Ising model on the breathing pyrochlore lattice, with J₁, J₂ and J₃

The infinite breathing pyrochlore lattice has sites (0,0,0), (2,2,0), (2,0,2), (0,2,2), repeated with periods (5,5,0), (5,0,5) and (0,5,5), with metric R² = x² + y² + z². Each site has a spin σ = ±1, and H = Σ J σᵢσⱼ, counting each pair once, with couplings labelled by symmetry class.

class | R² | example | pairs per site
1 | 8 | (0,0,0) to (2,2,0) | 3/2
2 | 18 | (−3,−3,0) to (0,0,0) | 3/2
3 | 38 | (0,0,0) to (5,−3,2) | 6

Bound the ground-state energy per site, E₀, for (J₁, J₂, J₃) = (3, 1, −1), (3, 1, 1), (20, −5, −3), (−4, 1, 1) and (2, −1, 1).

With spatial averages C = ⟨σᵢσⱼ⟩, the energy per site is E = (3/2)J₁C₁ + (3/2)J₂C₂ + 6J₃C₃. An inequality that holds in every state of a small cluster can be averaged over all the cluster's symmetry images. That makes it a linear constraint on these moments in any configuration, periodic or not. Below, a, b, c, … are the values on a cluster's sites, in order, and brackets give the classes of their pairs. Each step adds a constraint that the last optimum violates, and minimizes E again. The steps were picked from a wider search, with the final certificate known.

For (3, 1, −1), E = (9/2)C₁ + (3/2)C₂ − 6C₃. Term by term, E ≥ −12 at the moments (C₁, C₂, C₃) = (−1, −1, 1).
On the triangle a (0,0,0), b (2,2,0), c (5,−3,2) [ab in class 1; ac, bc in 3], ⟨(a+b−c)²⟩ = 3 + 2C₁ − 4C₃ ≥ 1, as the sum is odd, so L₁ = 1 + C₁ − 2C₃ ≥ 0. It was −2 at the last optimum; now linear programming gives E ≥ −6 at (−1, −1, 0).
On the equilateral triangle a (−3,0,−3), b (−3,−3,0), c (0,0,0) [all pairs in class 2], (a+b+c)² ≥ 1 gives L₂ = 1 + 3C₂ ≥ 0. It was −2; now E ≥ −5 at (−1, −1/3, 0).
On (0,0,0), (2,2,0), (2,0,2) [all pairs in class 1], (a+b+c)² ≥ 1 gives L₃ = 1 + 3C₁ ≥ 0. It was −2; now E ≥ −4 at (−1/3, −1/3, 1/3).
The certificate is E + 4 = 3L₁ + (1/2)L₂ + (1/2)L₃, in which no term is negative. From above, a search of periodic cells suggests σ = −1 only where 2x + z ≡ 0, 6, 7, 9 mod 10 (8-site cell). Per cell 8 of 12, 8 of 12 and 16 of 48 pairs are antiparallel, which matches the optimum, so E₀ = −4.
Relative to the ordering energy (a uniformly random configuration’s energy minus this one’s), 4, the gap went 200%, 50%, 25%, 0, and dropping one constraint reopens it to 100% (L₁), 25% (L₂) or 25% (L₃). For general couplings the multipliers are −3J₃ on L₁, J₂/2 on L₂ and (J₁ + 2J₃)/2 on L₃. Varying J₂ alone, the proof holds for J₂ ≥ 0.

For (3, 1, 1), E = (9/2)C₁ + (3/2)C₂ + 6C₃. With L₁ to L₃, E ≥ −8 at (−1/3, −1/3, −1).
On (−5,2,−3), (0,0,0), (−3,5,2) [all pairs in class 3], (a+b+c)² ≥ 1 gives L₄ = 1 + 3C₃ ≥ 0. It was −2; now E ≥ −4 at (−1/3, −1/3, −1/3).
The certificate is E + 4 = (1/2)L₂ + (3/2)L₃ + 2L₄. Take σ = −1 only where z ≡ 0 mod 5 (4-site cell). Per cell 4 of 6, 4 of 6 and 16 of 24 pairs are antiparallel, which matches the optimum, so E₀ = −4.
Relative to the ordering energy, 4, the gap went 100%, 0, and dropping one constraint reopens it to 25% (L₂), 75% (L₃) or 100% (L₄). For general couplings the multipliers are J₂/2 on L₂, J₁/2 on L₃ and 2J₃ on L₄. Varying J₃ alone, the proof holds for J₃ ≥ 0. Below 0 the structure is beaten by σ = −1 only where 2x + z ≡ 0, 6, 7, 9 mod 10 (8-site cell), with moments (−1/3, −1/3, 1/3).

For (20, −5, −3), E = 30C₁ − (15/2)C₂ − 18C₃. With L₁ to L₄, E ≥ −47/2 at (−1/3, 1, 1/3).
On (−3,−3,0), (0,0,0), (2,0,2) [bc in 1; ab in 2; ac in 3], (b+c−a)² ≥ 1 gives L₅ = 1 + C₁ − C₂ − C₃ ≥ 0. It was −2/3; now E ≥ −37/2 at (−1/3, 1/3, 1/3).
On a (0,−3,−3), b (7,−3,0), c (0,0,0), d (2,2,0), e (5,−3,2), f (2,0,2) [be, cd, cf, df in 1; ac, ef in 2; ad, af, bf, ce, de in 3; ae, bd in a further class 4, with R² = 50; ab, bc in a further class 5, with R² = 58], ⟨(c+d+2f−a−b−e)²⟩ = 9 + 12C₁ − 6C₂ − 14C₃ ≥ 1, so L₆ = 4 + 6C₁ − 3C₂ − 7C₃ ≥ 0. It was −4/3; now E ≥ −91/6 at (−1/3, −1/9, 1/3).
On a (2,−3,−5), b (0,−3,−3), c (7,−3,0), d (0,0,0), e (2,2,0), f (5,−3,2), g (2,0,2) [ab, cf, de, dg, eg in 1; bd, fg in 2; ad, be, bg, cg, df, ef in 3; ac, ae, bf, ce in 4; af, ag, bc, cd in 5], ⟨(a+b+c−d−e+f−g)²⟩ = 7 + 10C₁ − 4C₂ − 12C₃ ≥ 1, so L₇ = 3 + 5C₁ − 2C₂ − 6C₃ ≥ 0. It was −4/9; now E ≥ −15 at (−1/3, 2/3, 0).
On (5,2,−3), (0,0,0), (5,5,0) [ac in 2; ab in 3; bc in a further class 4′, with R² = 50], (b+c−a)² ≥ 1 gives 1 − C₂ − C₃ + C₄′ ≥ 0. On a (−3,−3,0), b (0,0,0), c (2,2,0), d (2,0,2), e (0,2,2) [bc, bd, be, cd, ce, de in 1; ab in 2; ad, ae in 3; ac in 4′], ⟨(b+c+d+e−a)²⟩ = 5 + 12C₁ − 2C₂ − 4C₃ − 2C₄′ ≥ 1, so 2 + 6C₁ − C₂ − 2C₃ − C₄′ ≥ 0. Adding these two cancels C₄′ and leaves L₈ = 3 + 6C₁ − 2C₂ − 3C₃ ≥ 0. It was −1/3; now E ≥ −29/2 at (−1/3, 1/3, 1/9).
The certificate is E + 29/2 = (13/4)L₃ + (9/4)L₇ + (3/2)L₈. Take σ = −1 only at (0,−3,−3), (−3,0,−3), (−3,−3,0), (0,0,0), (−8,2,0), (0,−8,2), (−8,0,2), (0,2,2), (−3,5,2), (−3,2,5), (0,5,5), (0,0,10), with periods (10,5,−5), (10,−5,5), (5,10,5) (24-site cell). Per cell 24 of 36, 12 of 36 and 64 of 144 pairs are antiparallel, which matches the optimum, so E₀ = −29/2.
Relative to the ordering energy, 29/2, the gap went 62%, 28%, 4.6%, 3.4%, 0, and dropping one constraint reopens it to 13% (L₃), 4.6% (L₇) or 3.4% (L₈). As C₂ = 1/3 + (7/6)L₃ + (1/2)L₇ − L₈, any configuration within ε of E₀ has 1/3 − (2/3)ε ≤ C₂ ≤ 1/3 + (14/39)ε.

For (−4, 1, 1), E = −6C₁ + (3/2)C₂ + 6C₃. With L₁ to L₈, E ≥ −17/2 at (1, −1/3, −1/3).
The certificate is E + 17/2 = (1/2)L₂ + 2L₄ + 6(1 − C₁). Take σ = −1 only where y ≡ 0 mod 2 (8-site cell). Per cell 0 of 12, 8 of 12 and 32 of 48 pairs are antiparallel, which matches the optimum, so E₀ = −17/2.
Relative to the ordering energy, 17/2, dropping one constraint reopens the gap to 12% (L₂) or 47% (L₄). The simpler choice of σ = −1 only where z ≡ 0 mod 5 (4-site cell) has moments (−1/3, −1/3, −1/3), so the certificate's nonzero term is 1 − C₁ = 4/3, and it lies 6·(4/3) = 8 above the lower bound.

For (2, −1, 1), E = 3C₁ − (3/2)C₂ + 6C₃. With L₁ to L₈, E ≥ −9/2 at (−1/3, 1, −1/3).
The certificate is E + 9/2 = L₃ + 2L₄ + (3/2)(1 − C₂). Take σ = −1 only where y ≡ 0, 7 mod 10 (8-site cell). Per cell 8 of 12, 0 of 12 and 32 of 48 pairs are antiparallel, which matches the optimum, so E₀ = −9/2.
Relative to the ordering energy, 9/2, dropping one constraint reopens the gap to 89% (L₄). Dropping just L₃ costs nothing. The simpler choice of σ = −1 only where z ≡ 0 mod 5 (4-site cell) has moments (−1/3, −1/3, −1/3), so the certificate's nonzero term is 1 − C₂ = 4/3, and it lies (3/2)·(4/3) = 2 above the lower bound.

The searches whose results were kept took 1 s.